Free energy of the spin-½ XY ferromagnet in a field on the edge-decorated triangular lattice with two types of bond at T = 8

The infinite edge-decorated triangular lattice has sites A, B, C and D in each cell (x,y). With a bare letter meaning cell 0, the bonds of type 1 are the translates of A–B, B–C(1,−1) and B–D; those of type 2 are the translates of A–B(−1,0), B–C and B–D(0,−1). Each site has Pauli matrices X, Y, Z, and H is the sum of −XᵢXⱼ − YᵢYⱼ over bonds of type 1, −2 XᵢXⱼ − 2 YᵢYⱼ over bonds of type 2 and −3 Zᵢ over sites. Bound f = −T ln tr e^(−H/T) per site.

Bounds are rounded outwards (lower ones down, upper ones up). Gaps and their scale Δ come from the printed numbers, and Δ is rounded up.

Cover the lattice with copies of a tile of N sites. The product of their Gibbs states gives Nf ≤ −T ln tr e^(−H_tile/T) + ⟨cut bonds⟩ (Gibbs–Bogoliubov). For a lower bound, put bonds related by H's symmetries in one class, and divide each coupling in the tile by the share of its class that the tiles keep. H is then the mean of that tiling's symmetric images, and as f is concave in H, Nf is at least the scaled tile's free energy.

The tile 1 = D(0,−1), 2 = B, 3 = C, 4 = A(1,0) has these levels, with Sᶻ = ΣZᵢ/2.
Sᶻ = 0: on ↑↑↓↓, ↑↓↑↓, ↑↓↓↑, ↓↑↑↓, ↓↑↓↑, ↓↓↑↑, [0, −4, −4, 0, 0, 0; −4, 0, 0, −4, 0, 0; −4, 0, 0, 0, −4, 0; 0, −4, 0, 0, 0, −4; 0, 0, −4, 0, 0, −4; 0, 0, 0, −4, −4, 0] gives −8, −4 (×2), 4 (×2), 8
Sᶻ = ±1: on ↑↑↑↓, ↑↑↓↑, ↑↓↑↑, ↓↑↑↑, [0, 0, −4, 0; 0, 0, −4, 0; −4, −4, 0, −4; 0, 0, −4, 0] gives −4√3, 0 (×2), 4√3
Sᶻ = ±2: 0
These are without the field, which adds −6 Sᶻ.
The trace is e^(1.62) + e^(3/2) + e^(1) + 2e^(3/4) + 2e^(1/2) + … ≈ 24.725, and the cut bonds average zero, so f ≤ −6.4156. It lacks a class of bond, and so gives no lower bound.

These are the bounds from the tiles found to keep the most squared coupling, with times that leave out that search.
N | bonds kept | f ≥ | f ≤ | time
4 | 3 of 6 | – | −6.4156 | 0.01 s
8 | 7 of 12 | −6.8570 | −6.4285 | 0.04 s
12 | 12 of 18 | −6.6462 | −6.4415 | 2 s

Now order the sites by y, then x, then letter. Give each a shield, a few earlier sites, and let h be its bonds to earlier sites plus its field. By strong subadditivity, f is at least the mean over sites of ⟨h⟩ − T[S(site and shield) − S(shield)]. Each term alone is at least −T ln λmax(R), where R is e^(−h/T) traced over the site.
A has the earlier neighbour B(−1,0), and R has eigenvalues 2.257, 2.289. Its shield then grows by D(0,−1), C(1,−1), D(−1,0), D(1,−1).
B has the earlier neighbours A, C(1,−1), D(0,−1), and R has eigenvalues 2.181, 2.185, 2.257, 2.289, 2.316, 2.364, 2.559, 2.571. Its shield then grows by D(−1,0), D(1,−1).
C has the earlier neighbour B, and R has eigenvalues 2.257, 2.289. Its shield then grows by D(−1,0), D(−2,0), C(−1,0), D(1,−1).
D has the earlier neighbour B, and R has eigenvalues 2.170, 2.178. Its shield then grows by D(−1,0), D(1,−1), C, C(2,−1).
So −2 ln(2.289 × 2.571 × 2.289 × 2.178) gives f ≥ −6.76. The Markov entropy decomposition instead minimizes that mean over density matrices that agree wherever their images under H's symmetries overlap, with shields grown to k sites. Its gap to the best tiling's f ≤ −6.4415 is given relative to Δ = 0.960, the most that the best lower bound lets f lie below −T ln 2.
k | unknown averages | f ≥ | gap/Δ | time
1 | 28 | −6.5853 | 15% | 0.2 s
2 | 40 | −6.5309 | 9.3% | 0.3 s
3 | 104 | −6.5123 | 7.4% | 0.3 s
4 | 444 | −6.5060 | 6.7% | 1 s
5 | 1669 | −6.5047 | 6.6% | 12 s

These are some uncertified averages in the density matrices that attain those bounds, with a dash where none of them holds the sites.
average | k = 1 | k = 2 | k = 5
⟨XX⟩ on A, B | 0.194 | 0.143 | 0.111
⟨XX⟩ on A, B(−1,0) | 0.229 | 0.222 | 0.218
⟨Z⟩ on A | 0.330 | 0.335 | 0.336
⟨Z⟩ on B | 0.287 | 0.291 | 0.293
⟨XX⟩ on A, D(0,−1) | 0.466 | 0.068 | 0.027
⟨XX⟩ on B(−1,0), D(0,−1) | – | 0.197 | 0.012
⟨XX⟩ on A, C(1,−1) | 0.507 | 0.518 | 0.042
⟨XX⟩ on D, D(−1,0) | – | 0.032 | 0.003

For comparison, the high-temperature series −T ln 2 − (33/4)T⁻¹ + (407/8)T⁻³ is no bound. It is set beside the bounds on f here.
T | k = 3 ≥ | tiles ≤ | series
32 | −22.438 | −22.421 | −22.437
16 | −11.598 | −11.564 | −11.594
8 | −6.513 | −6.441 | −6.477
4 | −4.455 | −4.295 | −4.040
2 | −3.878 | −3.576 | 0.848